Proving the ground-state spin of a triangle of two-orbital ions with four electrons as the crystal field varies

The cluster has six orbitals and four electrons, with model parameters in eV:
- ions A and C: orbitals a and b at ε = 0, with a raised by 1; U = 3, J = 0.7
- ion B: orbitals a and b at ε = 0, with a raised by 1; U = 3, J = 0.7
Each atom has Σ εᵢnᵢ + U Σ nᵢ↑nᵢ↓, plus Kanamori's (U − 5J/2)nᵢnⱼ − 2J Sᵢ·Sⱼ + J(c†ᵢ↑c†ᵢ↓cⱼ↓cⱼ↑ + h.c.) for each pair of its orbitals. The hopping −t Σσ (c†ᵢσ cⱼσ + h.c.) has t = 1.4 for A(a)–B(a), B(a)–C(a) and A(a)–C(a); t = 0.35 for A(b)–B(b), B(b)–C(b) and A(b)–C(b).

Let H(λ) be this Hamiltonian with λ eV added to the levels of A(a), B(a) and C(a). E(S) is the finite model's lowest energy with four electrons and total spin S. Which spin is lowest at each point of 0.5 ≤ λ ≤ 2?

Lower bounds are rounded down (after a tiny safety margin that can shift even round values), intervals where the spin is proved are rounded inwards, and those that contain a crossing outwards. Percentages come from the printed intervals.

Values on a grid prove nothing in between, but each E is a minimum of functions linear in λ, and so is concave. It therefore lies above the chord through any two lower bounds, between their points, and below the straight line ⟨H(λ)⟩ of any one trial state, whose slope is that state's occupation of the raised orbitals. The lower bounds below come from verified Cholesky factorizations (the numbers of multiplets are 105 for S = 0 and 105 for S = 1; 0.05 s in all), and the lines from the lowest state at each point, rounded upwards.

λ | E(0) ≥ | line above E(0) | E(1) ≥ | line above E(1) | other spins ≥
0.5 | −1.2947 | −2.292 + 1.9949λ | −0.6823 | −1.6787 + 1.9931λ | −0.4001
1.33 | 0.3582 | −2.2835 + 1.9864λ | 0.3679 | −0.9631 + 1.0009λ | 0.4299
1.4 | 0.4972 | −2.2815 + 1.9849λ | 0.4380 | −0.963 + 1.0008λ | 0.4999
2 | 1.4392 | −0.5618 + 1.0006λ | 1.0384 | −0.9627 + 1.0006λ | 1.0999

The lines above E(0) from λ = 0.5 and 1.33 meet at λ ≈ 1.000, at a height of −0.2971. The nearest rival chord, under E(1), is at −0.0496 there and clears both ends too, so S = 0 on that whole interval. Between λ = 1.33 and 1.4, the chord under E(1) minus the line −2.2835 + 1.9864λ above E(0) goes from 0.009488 to −0.05946, which gives S = 0 from 1.33 up to 1.339. Between λ = 1.4 and 1.33, the chord under E(0) minus the line −0.963 + 1.0008λ above E(1) goes from 0.05908 to −0.009864, which gives S = 1 from 1.4 down to 1.34002. The points were chosen one at a time, each near the middle of a long stretch that was still open. Using every interval's chords and the lines from its two ends, they decide this much:

point added | proved | share of the range left open
0.5 and 2 | S = 0 on (0.5, 1.22); S = 1 on (1.52, 2) | 20%
1.4 | S = 0 on (0.5, 1.319); S = 1 on (1.341, 2) | 1.5%
1.33 | S = 0 on (0.5, 1.33964); S = 1 on (1.34002, 2) | 0.025%

The singlet and the triplet cross somewhere in 1.33964 ≤ λ ≤ 1.34002. At λ = 1.33 their lines' slopes are 1.9864 and 1.0009, so raising λ favours the triplet.